Ground-state bootstrap of a ring of quartic oscillators with one diagonal

On the whole of ℝ⁴, with ħ = 1, H = ½(p_x² + p_y² + p_z² + p_w²) + V and
  V = 0.5(x⁴ + y⁴ + z⁴ + w⁴) + 2[(x − w)² + (x − y)² + (x − z)² + (y − z)² + (z − w)²].
Bound the ground energy E₀ on both sides.

Bounds, including derived ones, are rounded outwards (lower ones down, upper ones up). Widths and growth factors come from the printed numbers, and keep two significant digits.

Expanded, V = 0.5x⁴ + 0.5y⁴ + 0.5z⁴ + 0.5w⁴ + 6x² − 4xy − 4xz − 4xw + 4y² − 4yz + 6z² − 4zw + 4w². The ground state is invariant under (x, y, z, w) → (−x, −y, −z, −w), (y, w) → (w, y) and (x, z) → (z, x). The partial derivatives of V are
  V_x = 2x³ + 12x − 4y − 4z − 4w
  V_y = 2y³ − 4x + 8y − 4z
  V_z = 2z³ − 4x − 4y + 12z − 4w
  V_w = 2w³ − 4x − 4z + 8w
Stationarity, ⟨[H, O]⟩ = 0, gives
  O = xp_x: ⟨p_x²⟩ = 2⟨x⁴⟩ + 12⟨x²⟩ − 4⟨xy⟩ − 4⟨xz⟩ − 4⟨xw⟩
  O = yp_y: ⟨p_y²⟩ = 2⟨y⁴⟩ − 4⟨xy⟩ + 8⟨y²⟩ − 4⟨yz⟩
  O = xp_y − yp_x: −2⟨x³y⟩ + 2⟨xy³⟩ − 4⟨x²⟩ − 4⟨xy⟩ − 4⟨xz⟩ + 4⟨y²⟩ + 4⟨yz⟩ + 4⟨yw⟩ = 0
  O = xp_w − wp_x: −2⟨x³w⟩ + 2⟨xw³⟩ − 4⟨x²⟩ − 4⟨xz⟩ − 4⟨xw⟩ + 4⟨yw⟩ + 4⟨zw⟩ + 4⟨w²⟩ = 0
  O = yp_z − zp_y: −2⟨y³z⟩ + 2⟨yz³⟩ − 4⟨xy⟩ + 4⟨xz⟩ − 4⟨y²⟩ + 4⟨yz⟩ − 4⟨yw⟩ + 4⟨z²⟩ = 0
  O = zp_w − wp_z: −2⟨z³w⟩ + 2⟨zw³⟩ − 4⟨xz⟩ + 4⟨xw⟩ + 4⟨yw⟩ − 4⟨z²⟩ − 4⟨zw⟩ + 4⟨w²⟩ = 0
So E₀ = ⟨ε⟩, with ε = 1.5x⁴ + 1.5y⁴ + 1.5z⁴ + 1.5w⁴ + 12x² − 8xy − 8xz − 8xw + 8y² − 8yz + 12z² − 8zw + 8w².

Every state has ⟨O†O⟩ ≥ 0, and the ground state also has ⟨O†[H, O]⟩ ≥ 0, as O cannot lower its energy. For O = ∂_x + W, with a polynomial W, these are ⟨P⟩ ≥ 0 and ⟨N⟩ ≥ 0, where
  P = xV_x + W² − W_x, N = ½V_xx − 2WV_x + 0.5|∇W|², and likewise in the other variables.

From below:
  O = ∂_x + 3.2x − 0.83y − 0.83z − 0.83w: P₁ = 2x⁴ + 22.24x² − 9.312xy − 9.312xz − 9.312xw + 0.6889y² + 1.3778yz + 1.3778yw + 0.6889z² + 1.3778zw + 0.6889w² − 3.2
  O = ∂_y − 0.83x + 2.7y − 0.83z − 0.26w: P₂ = 2y⁴ + 0.6889x² − 8.482xy + 1.3778xz + 0.4316xw + 15.29y² − 8.482yz − 1.404yw + 0.6889z² + 0.4316zw + 0.0676w² − 2.7
  O = ∂_z − 0.83x − 0.83y + 3.2z − 0.83w: P₃ = 2z⁴ + 0.6889x² + 1.3778xy − 9.312xz + 1.3778xw + 0.6889y² − 9.312yz + 1.3778yw + 22.24z² − 9.312zw + 0.6889w² − 3.2
  O = ∂_w − 0.83x − 0.26y − 0.83z + 2.7w: P₄ = 2w⁴ + 0.6889x² + 0.4316xy + 1.3778xz − 8.482xw + 0.0676y² + 0.4316yz − 1.404yw + 0.6889z² − 8.482zw + 15.29w² − 2.7
  ε − 0.5P₁ − 0.5P₂ − 0.5P₃ − 0.5P₄ = 0.5x⁴ + 0.5y⁴ + 0.5z⁴ + 0.5w⁴ − 0.15335x² − 0.0077xy − 0.0658xz − 0.0077xw − 0.3677y² − 0.0077yz + 0.0262yw − 0.15335z² − 0.0077zw − 0.3677w² + 5.9
This is 5.71 plus a sum of squares, whose exact Gram matrix has size 11.
Hence E₀ ≥ 5.71.

From above:
  O = ∂_x + 3.87x − 0.046y − 0.227z − 0.046w: N₅ = −15.48x⁴ + 0.184x³y + 0.908x³z + 0.184x³w − 89.88x² + 32.064xy + 36.408xz + 32.064xw − 0.368y² − 2.184yz − 0.736yw − 1.816z² − 2.184zw − 0.368w² + 13.5163305
  O = ∂_y − 0.046x + 3.34y − 0.046z + 0.104w: N₆ = 0.184xy³ − 13.36y⁴ + 0.184y³z − 0.416y³w − 0.368x² + 27.456xy − 0.736xz + 0.832xw − 50.44y² + 27.456yz − 1.664yw − 0.368z² + 0.832zw + 9.585324
  O = ∂_z − 0.227x − 0.046y + 3.87z − 0.046w: N₇ = 0.908xz³ + 0.184yz³ − 15.48z⁴ + 0.184z³w − 1.816x² − 2.184xy + 36.408xz − 2.184xw − 0.368y² + 32.064yz − 0.736yw − 89.88z² + 32.064zw − 0.368w² + 13.5163305
  O = ∂_w − 0.046x + 0.104y − 0.046z + 3.34w: N₈ = 0.184xw³ − 0.416yw³ + 0.184zw³ − 13.36w⁴ − 0.368x² + 0.832xy − 0.736xz + 27.456xw + 0.832yz − 1.664yw − 0.368z² + 27.456zw − 50.44w² + 9.585324
  −ε − 0.136N₅ − 0.153N₆ − 0.136N₇ − 0.153N₈ = 0.60528x⁴ − 0.025024x³y − 0.123488x³z − 0.025024x³w − 0.028152xy³ − 0.123488xz³ − 0.028152xw³ + 0.54408y⁴ − 0.028152y³z + 0.063648y³w − 0.025024yz³ + 0.063648yw³ + 0.60528z⁴ − 0.025024z³w − 0.028152zw³ + 0.54408w⁴ + 0.583264x² − 0.391744xy − 1.67776xz − 0.391744xw − 0.182584y² − 0.391744yz + 0.709376yw + 0.583264z² − 0.391744zw − 0.182584w² − 6.60955104
This is −7.1 plus a sum of squares, whose exact Gram blocks have sizes 11 and 2.
Hence E₀ ≤ 7.1.

Give weight 1 to x, y, z and w and weight 2 to each momentum. Both conditions, for all O up to a total weight, and stationarity, for products of two such O, form a semidefinite program in the moments. Its least and greatest ⟨H⟩ bound E₀, and its duals are checked exactly. The width between the bounds is relative to the zero-point energy, E₀ − min V ≈ 5.97.

constraints | free moments | lower | upper | width | seconds
⟨V⟩ with position moments only | 19 | 0 | none | — | 0.07
weight 2, without ⟨O†[H, O]⟩ ≥ 0 | 18 | 5.75 | none | — | 0.08
weight 2 (19 operators) | 18 | 5.75 | 6.34 | 0.099 | 0.1
weight 3 (55 operators) | 56 | 5.96718 | 5.9764 | 0.0015 | 0.5
weight 4 (140 operators) | 138 | 5.9676871 | 5.967715 | 4.7×10⁻⁶ | 4
weight 5 (316 operators) | 322 | 5.96768925 | 5.96768928 | 5.0×10⁻⁹ | 97

Trial states give E₀ ≤ 6.441 (Hartree product) and E₀ ≤ 5.96768926 (15 oscillator states a variable). The bootstrap's upper bound passes the first at weight 2.

With constraints left out at weight 3, each bound's distance from the opposite end of the best interval, [5.96768925, 5.96768926], grows by the factor in brackets:

restriction | lower | upper
momenta appear in no product | 5.9654 (×4.5) | 6.11 (×16)
no O above weight 2 mixes three variables | 5.96714 (×1.1) | 5.9764 (×1.0)
⟨O†[H, O]⟩ ≥ 0 only to weight 2, stationarity kept | 5.75 (×430) | 6.34 (×43)
no O of weight 3 acts on x or z | 5.884 (×160) | 6.08 (×13)
no O of weight 3 acts on y or w | 5.86 (×210) | 6.11 (×16)

The same constraints bound other means. The further columns are uncertified.

mean of | certified at weight 3 | a loose optimum at weight 2, without ⟨O†[H, O]⟩ ≥ 0 | Hartree product state
x² | [0.2018, 0.2053] | 0.2617 | 0.14
y² | [0.2221, 0.2258] | 0.28 | 0.17
xy | [0.0807, 0.0843] | 0.14 | 0 within 10⁻⁴
yw | [0.0583, 0.0619] | 0.11 | 0 within 10⁻⁴
x⁴ | [0.1198, 0.1235] | 0.06850 | 0.058
p_x² | [1.6925, 1.6957] | 1.62 | 1.79

The loose optimum has ⟨x⁴⟩/⟨x²⟩² = 1.00, as if |x| took a single value, while the true ratio is in [2.84, 3.04]. The covariance of x and y is in [0.0807, 0.0843], so they are correlated. O = x + 0.98y + z + 0.98w − 0.08x²y − 0.04x²z − 0.08x²w − 0.04xz² − 0.08yz² − 0.08z²w has zero mean, ⟨O[H, O]⟩ ≤ 1.826 and ⟨O²⟩ ≥ 1.6127, so E₁ − E₀ ≤ 1.133 (diagonalization gives 1.098).